Stability against breakup of a biexciton with hole mass 1 and electron masses 10 and 3 in a plane

Four point charges move in a continuous plane, with H = Σ pᵢ²/2mᵢ + Σᵢ<ⱼ qᵢqⱼ/rᵢⱼ and ħ = 1. Particles 1 to 4 have charges −1, −1, +1, +1 and masses 10, 3, 1, 1. E is the bottom of the spectrum, at zero total momentum, with identical particles symmetric in space. Labels such as 13 name groups of particles. Is there a bound state, and by how much?

All bounds are rounded outwards (lower ones down, upper ones up), with T and the required −V rounded up. Percentages come from the printed numbers and, except the first trial function's, are rounded down.

By the HVZ theorem the continuum starts at the lowest breakup into two fragments. A trial energy proves binding only against lower bounds on those. A fragment with no attraction counts as 0, and a pair with attraction −g/r and ν = 1/mᵢ + 1/mⱼ has −2g²/ν. Triples are bounded below by a verified local energy (Barta) or by their pairs. Upper bounds come from Gaussians or from their own breakups. Rounded outwards:
13, 14: g = 1, ν = 1.1, energy [−1.8182, −1.8181]
23, 24: g = 1, ν = 4/3, energy −1.5
123, 124: [−1.9932, −1.9757], at least 8.6% below its pair 13
134: [−2.0426, −2.0295], at least 11% below its pair 13
234: [−1.6876, −1.6706], at least 11% below its pair 23

The breakups, up to symmetry, are:
fragments | their charges | energy
13 + 24 | 0, 0 | [−3.3182, −3.3181]
134 + 2 | +1, −1 | [−2.0426, −2.0295]
123 + 4 | −1, +1 | [−1.9932, −1.9757]
234 + 1 | +1, −1 | [−1.6876, −1.6706]
12 + 34 | −2, +2 | 0
The lowest is 13 + 24.

A first trial function is exp(−Σ aᵢⱼrᵢⱼ²), with a₁₃ = a₁₄ = 0.58, a₂₃ = a₂₄ = 0.36 and the rest zero. Its kinetic energy is Σaν ≈ (2 × 0.58 × 1.1 + 2 × 0.36 × 4/3) ≈ 2.24. Each ⟨1/r⟩ is √(2π/Ω), where Ω is the pair's resistance in a network of conductances aᵢⱼ: Ω₁₂ = 2.251, Ω₁₃ = Ω₁₄ = 1.394, Ω₂₃ = Ω₂₄ = 1.921, Ω₃₄ = 2.128. The potential energy is 1.671 − 2 × 2.123 − 2 × 1.809 + 1.718 ≈ −4.48. The total, about −2.24, is 32% short of −3.3182.

Sums of such Gaussians, symmetrized and with every aᵢⱼ locally optimized as a random search adds terms, under a growing cap on their widths, give in ball arithmetic the upper bounds U. Margins are relative, and rounded down.
Gaussians | U | margin below −3.3182 | seconds
1 | −2.70 | −18.7% | 0.03
3 | −3.33 | 0.355% | 0.08
8 | −3.65 | 9.99% | 0.3
20 | −3.7356 | 12.5% | 1.0
60 | −3.7515 | 13.0% | 2.6
200 | −3.7530 | 13.1% | 11

U first passes −3.3182 with three Gaussians. The system is bound, by at least 0.434. A separate splitting of H into triples gives E ≥ −4.729, so the binding energy is at most 1.42.

In the last trial state (⟨1/r⟩ is rounded so as to raise the energy, and ⟨r⟩ is uncertified):
pairs | qᵢqⱼ | ⟨1/r⟩ | ⟨r⟩ | ⟨r⟩ of the pair alone
12 | +1 | 1.5694 | 0.881 | –
13, 14 | −1 | 2.8539 | 0.720 | 0.550
23, 24 | −1 | 2.4455 | 0.803 | 0.667
34 | +1 | 1.5237 | 1.03 | –
Its potential energy is thus V ≤ −7.5057, and its kinetic energy is found to be T ≤ 2.2512/m₁ + 1.5360/m₂ + 1.5080/m₃ + 1.5080/m₄. For other masses the same state, best dilated, gives E ≤ −V²/(4T). That proves binding if it's below each breakup whose fragments don't have opposite charges, since a 1/r tail binds any that do. For example:
change | T | E ≤ | those breakups ≥ | verdict
m₁ × 0.8 | 3.8094 | −3.697 | −3.278 (13 + 24) | bound
m₁ × 1.25 | 3.7081 | −3.798 | −3.352 (13 + 24) | bound
m₂ × 0.8 | 3.8812 | −3.628 | −3.230 (13 + 24) | bound
m₂ × 1.25 | 3.6508 | −3.857 | −3.398 (13 + 24) | bound
m₃ × 0.8 | 4.1302 | −3.409 | −3.082 (14 + 23) | bound
m₃ × 1.25 | 3.4516 | −4.080 | −3.723 (13 + 24) | bound
m₃ and m₄ × 0.8 | 4.5072 | −3.124 | −2.745 (13 + 24) | bound
m₃ and m₄ × 1.25 | 3.1500 | −4.471 | −3.987 (13 + 24) | bound
At the original masses it's enough that −V ≥ 7.0581 > √(4 × 3.7532 × 3.3182). The repulsions add up to at most 3.094 and can only raise thresholds, so they could all be 14% stronger.